Consistent marginals for the spin-½ Heisenberg checkerboard ladder

Each cell n ∈ ℤ has spins aₙ, bₙ, cₙ and dₙ of length ½ (ħ = 1), and

H = Σₙ [aₙ·cₙ + bₙ·dₙ + cₙ·aₙ₊₁ + dₙ·bₙ₊₁ + aₙ·bₙ + cₙ·dₙ − aₙ·dₙ − bₙ·cₙ].

Bound the ground-state energy per cell, e, by requiring a cluster's density matrix to look translation invariant.

Gaps and percentages come from the printed, rounded numbers.

On the consecutive sites a₁, b₁, c₁, d₁, a₂, b₂, c₂, d₂ (written a₁…d₂), sharing each term equally among its copies gives

K = (1/2) (a₁·c₁ + a₂·c₂ + b₁·d₁ + b₂·d₂ + a₁·b₁ + a₂·b₂ + c₁·d₁ + c₂·d₂) + c₁·a₂ + d₁·b₂ − (1/2) (a₁·d₁ + a₂·d₂ + b₁·c₁ + b₂·c₂),

whose translates add up to H. The lowest sectors of K begin at −3.014 for total spin 0 (14 multiplets), −2.617 for 1 (28) and −1.886 for 2 (20). So e ≥ −3.014 (bounds are verified and rounded outwards). Averaged over translations, the true state has the same reduced density matrix (marginal) on a₁…d₁ and a₂…d₂, and minimizing ⟨K⟩ under that condition raises the bound to −2.877. To see what matters, each row below requires one more operator to have the same mean on all its copies in the cluster. Each was picked for its gain and simplicity, from up to 13 tried at that step.

operator | copies' means in the previous optimal density matrix | e ≥ | part of the full gain so far
aₙ·bₙ | −0.56, −0.33 | −2.950 | 47%
cₙ·dₙ | −0.33, −0.57 | −2.877 | 100%

The multipliers of these conditions add terms that cancel between translates. Rounded, they give the certificate

K′ = 0.5 a₁·c₁ + 0.5 a₂·c₂ + 0.5 b₁·d₁ + 0.5 b₂·d₂ + c₁·a₂ + d₁·b₂ + a₂·b₂ + c₁·d₁ − 0.5 a₁·d₁ − 0.5 a₂·d₂ − 0.5 b₁·c₁ − 0.5 b₂·c₂.

The lowest sectors of K′ begin at −2.87902 for total spin 0, −2.699 for 1 and −2.326 for 2. So e ≥ −2.880. The last row's −2.877 uses the multipliers before rounding, in a separate certificate.

Matrix-product states of bond dimension χ give e ≤ −2.381 (χ = 2), −2.691 (χ = 4), −2.761 (χ = 8), −2.764 (χ = 16) and −2.765 (χ = 32). The best product state found has −2.000, so the correlation energy is about 0.765. The table's three lower bounds impose no condition, equal means for the terms of H, and equal marginals. The gap from the third to −2.765 is given relative to the correlation energy.

best cluster tried of each length | states | no condition | terms of H | marginals | gap | time
d₁…a₃ | 64 | −2.913 | −2.913 | −2.913 | 19% | 0.04 s
c₁…a₃ | 128 | −2.955 | −2.905 | −2.903 | 18% | 0.06 s
a₁…d₂ | 256 | −3.014 | −2.877 | −2.877 | 15% | 0.1 s
a₁…a₃ | 512 | −2.902 | −2.829 | −2.826 | 8.0% | 0.2 s
d₁…a₄ | 1024 | −2.841 | −2.810 | −2.798 | 4.3% | 0.3 s
a₁…c₃ | 2048 | −2.858 | −2.805 | −2.798 | 4.3% | 1 s
a₁…d₃ | 4096 | −2.904 | −2.798 | −2.798 | 4.3% | 4 s

Hence −2.798 ≤ e ≤ −2.765. The lower bound comes from the marginals on a₁…d₃, by a separate certificate that is not printed. On a₁…d₃, operators outside H add nothing to the digits of −2.798.

uncertified mean | optimum on 8 spins | on 12 | trial state
aₙ·cₙ | −0.421 | −0.412 | −0.412
bₙ·dₙ | −0.421 | −0.412 | −0.412
cₙ·aₙ₊₁ | −0.356 | −0.314 | −0.283
dₙ·bₙ₊₁ | −0.356 | −0.314 | −0.283
aₙ·bₙ | −0.421 | −0.436 | −0.453
cₙ·dₙ | −0.421 | −0.436 | −0.453
aₙ·dₙ | 0.240 | 0.237 | 0.235
bₙ·cₙ | 0.240 | 0.237 | 0.235

The optimum has entropy under 0.01 bits on a₁…d₂ but 1.48 on a₁…d₁, a drop that no translation-invariant state can have. On a₁…d₃ the drop is 1.4 bits.

With coefficient g on O = aₙ·dₙ + bₙ·cₙ, equal marginals within a₁…c₃ and freshly optimized trial states with χ ≤ 16 give:

g | e ≥ | e ≤ | product state | gap | ⟨O⟩ at the optimum | in the trial state
−0.25 | −2.449 | −2.420 | −1.625 | 3.6% | 0.452 | 0.443
−0.5 | −2.564 | −2.533 | −1.750 | 4.0% | 0.462 | 0.456
−1 | −2.798 | −2.764 | −2.000 | 4.5% | 0.474 | 0.470
−1.5 | −3.036 | −3.002 | −2.250 | 4.5% | 0.481 | 0.478
−2 | −3.278 | −3.242 | −2.500 | 4.9% | 0.485 | 0.483